A particle in a polyiamond of eight triangles

·· ▼A ▲B ▼C ▲D
▼E ▲F ▼G ▲H ··

These equilateral triangles of side 1 are joined along their common edges. Bound the lowest eigenvalue λ₁ of the continuum −∇² with hard walls. Which corners limit the accuracy?

Bounds are rounded outwards (lower ones down, upper ones up), and the tabulated levels μ are rounded down. Gaps come from the printed bounds.

The area is 2√3, so Faber–Krahn gives λ₁ ≥ 5.244. Along the three lattice directions, chord lengths ℓ are at most (2, 2, 2) in B and G; (2, 2, 1) in A, C, F and H; (2, 1, 1) in D and E. Each chord costs at least π²/ℓ², |∇ψ|² is 2/3 of the three squared derivatives' sum, and no triangle has a smaller Σ1/ℓ² than the first, so λ₁ ≥ (2π²/3)(1/4 + 1/4 + 1/4) ≥ 4.934.

Crouzeix–Raviart functions are linear on each triangle and match only at edge midpoints. Their lowest level μ obeys μu = 16u − 4s, where s sums u over the other edges of an edge's two triangles. By Collatz–Wielandt, the largest s/u for any positive u on the 7 inner edges bounds μ from below:

edge | u | s | s/u ≤
AB | 26 | 29 + 41 = 70 | 2.693
BC | 29 | 26 + 41 + 11 = 78 | 2.690
BG | 41 | 26 + 29 + 29 + 26 = 110 | 2.683
CD | 11 | 29 | 2.637
EF | 11 | 29 | 2.637
FG | 29 | 41 + 11 + 26 = 78 | 2.690
GH | 26 | 41 + 29 = 70 | 2.693

So μ ≥ 16 − 4×35/13 = 68/13, from AB and GH. Liu's bound 1/λ₁ ≤ 1/μ + (0.1893h)² allows for what such functions miss on triangles of side h. With h = 1 it gives λ₁ ≥ 4.405. From above, take a continuous piecewise linear ψ with these values on the lattice with h = 1/2, where dots lie on the wall:

     ·   ·   ·   ·   ·
       ·   7   8   3   ·
 ·   ·   ·  11   ·   ·   ·
   ·   3   8   7   ·
     ·   ·   ·   ·   ·

With Σψ² = 365 and Σψψ′ = 490 over neighbouring pairs, λ₁ ≤ 32(1095 − 490)/(1095 + 490) ≤ 12.22. On finer meshes, the same two methods give:

h | edges | μ | lower | upper | gap/upper | time
1/2 | 38 | 7.35 | 6.89 | 12.22 | 44% | 9 ms
1/4 | 172 | 8.276 | 8.125 | 9.905 | 18% | 20 ms
1/8 | 728 | 8.660 | 8.618 | 9.278 | 7.1% | 30 ms
1/16 | 2992 | 8.819 | 8.808 | 9.068 | 2.9% | 0.1 s (also bounding λ₂ to λ₅)

The finest mesh also proves λ₂ ≥ ρ = 15.5. For a normalized trial state u of energy Λ < ρ and a field σ with div σ = −Λu, let η² = ∫|σ − ∇u|². Lehmann–Goerisch gives 1/λ₁ ≤ 1/Λ + ρη²/(Λ²(ρ − Λ)).

degree | triangles | η² | lower | upper Λ | gap/upper | time
2 | 32 | 0.47 | 8.23 | 9.27 | 11% | 10 ms
4 | 32 | 0.12 | 8.73 | 9.011 | 3.1% | 20 ms
2 | 80, graded | 0.086 | 8.81 | 9.02 | 2.3% | 20 ms
4 | 128, graded | 0.00058 | 8.9351 | 8.93655 | 0.016% | 30 ms

At a corner of angle θ, ψ grows as r to the power 180°/θ. With degree 4 and no grading, the small triangles that touch singular corners hold these shares of η²:

corner shared by | angle | exponent | share
BCDGH | 300° | 3/5 | 49.8%
ABEFG | 300° | 3/5 | 49.8%
the other two together | – | – | 0.1%

The rest of the mesh holds 0.4% (rounding makes the sum 100.1%).